Building a superpotential for the Yukawa (Debye–Hückel) potential, one function at a time

In the continuum in three dimensions, H = −½∇² + V(r) in atomic units, with V(r) = −e^(−0.5r)/r. Bound the lowest level E with ℓ = 0 by factorizing H. Errors are relative to the binding energy.

Bounds are rounded outwards (lower ones down, upper ones up). Errors come from the printed numbers, unless stated otherwise.

For ℓ = 0 and any φ(r), let A = d/dr − 1/r + φ. On reduced radial functions H = ½A†A + L, where L = V + ½(φ′ + 2φ/r − φ²), so E ≥ inf L (Barta), as A†A ≥ 0. If the solution of Au = 0 has a finite norm and energy, it gives the upper bound ⟨L⟩. Maximizing inf L is a convex problem. Of 27 candidate terms, each step adds the one that does best and can be rounded and proved in interval arithmetic, with near ties going to the shorter formula. A few of the others, picked by rank, are compared with it, using unrounded and uncertified optima. The tables give each step's bounds, L at a few radii, and the time to round and prove the lower bound. Errors are measured from the middle of the node count's interval.

1. Alone, 1/(5 + r) leaves an error of 26%. Using e^(−0.2r) instead would make it 1.4 times as large, and using 1/√r instead would make it 8.0 times as large. With φ = 5.5/(5 + r), L = 5.5/(r(5 + r)) − e^(−0.5r)/r − 17.875/(5 + r)² ≥ −0.187, tightest at r ≈ 0.96. Here u = r (5 + r)^(−11/2).
2. Adding a constant removes 96% of the error. That gain would be 99% as large with r e^(−0.2r), 92% with e^(−0.5r) and under 1% with 1/r. With φ = 2.82/(5 + r) + 0.445, L = 0.445/r − 0.0990125 + 2.82/(r(5 + r)) − 1.2549/(5 + r) − e^(−0.5r)/r − 5.3862/(5 + r)² ≥ −0.1495, tightest at r ≈ 0.86 and 4.8. Here u = r (5 + r)^(−2.82) exp(−0.445r).
3. Adding r/√(25 + r²) removes 95% of the error. That gain would be 95% as large with e^(−r), 84% with r/(4 + r²) and under 1% with 1/r. With φ = 1.92/(5 + r) + 0.6166 − 0.1185r/√(25 + r²), L = 0.6166/r − 0.19009778 − 0.17775/√(25 + r²) + 0.0730671r/√(25 + r²) + 1.92/(r(5 + r)) − 1.183872/(5 + r) − e^(−0.5r)/r − 0.007021125r²/(25 + r²) + 0.22752r/((5 + r)√(25 + r²)) − 2.8032/(5 + r)² + 0.05925r²/(25 + r²)^(3/2) ≥ −0.148186, tightest at r ≈ 0.55 and 2.3.
4. Adding r e^(−r) removes 88% of the error. That gain would be 90% as large with r/(1 + r²). With φ = 2.09/(5 + r) + 0.58203 − 0.093394r/√(25 + r²) + 0.00342r e^(−r), φ′ = −2.09/(5 + r)² − 2.33485/(25 + r²)^(3/2) + 0.00342(1 − r)e^(−r) and L ≥ −0.1481251, tightest at r ≈ 1.5 and 3.9.
5. Adding r/(4 + r²) removes 52% of the error. That gain would be 45% as large with r e^(−2r). With φ = 1.95/(5 + r) + 0.61 − 0.11201r/√(25 + r²) + 0.002434r e^(−r) − 0.003116r/(4 + r²), φ′ = −1.95/(5 + r)² − 2.80025/(25 + r²)^(3/2) + 0.002434(1 − r)e^(−r) + 0.003116(2 + r)(r − 2)/(4 + r²)² and L ≥ −0.1481209, tightest at r ≈ 0.74, 1.9 and 4.4.

A validated node count gives −0.148117022 < E < −0.148117021.
step | lower | error | upper | error | L(0.2) | L(0.76) | L(1.6) | L(2.9) | L(6) | time
1 | −0.187 | 26% | −0.1442 | 2.6% | 0.103 | −0.182 | −0.170 | −0.127 | −0.073 | 9 ms
2 | −0.1495 | 0.93% | −0.1481148 | 0.0015% | −0.1272 | −0.1493 | −0.1485 | −0.1485 | −0.1490 | 30 ms
3 | −0.148186 | 0.047% | −0.148116992 | 0.000020% | −0.147312 | −0.148152 | −0.148149 | −0.148161 | −0.147733 | 70 ms
4 | −0.1481251 | 0.0055% | −0.148117003 | 0.000012% | −0.1480940 | −0.1481216 | −0.1481250 | −0.1481177 | −0.147917 | 0.1 s
5 | −0.1481209 | 0.0026% | −0.1481170149 | 4.5×10⁻⁶% | −0.1481149 | −0.1481208 | −0.1481202 | −0.1481154 | −0.1480350 | 0.2 s

Refitting without one term multiplies the final unrounded error by 570 (1/(5 + r)), 35 (a constant), 9.9 (r/√(25 + r²)), 4.7 (r e^(−r)) and 2.1 (r/(4 + r²)). At step 4 the dual optimum (uncertified), the lowest-energy distribution that these terms can't rule out, puts probabilities 0.163, 0.646 and 0.191 at r ≈ 0.413, 1.53 and 3.95. Its ⟨r⟩ ≈ 1.81 and ⟨V⟩ ≈ −0.524 compare with the true 1.81 and −0.526.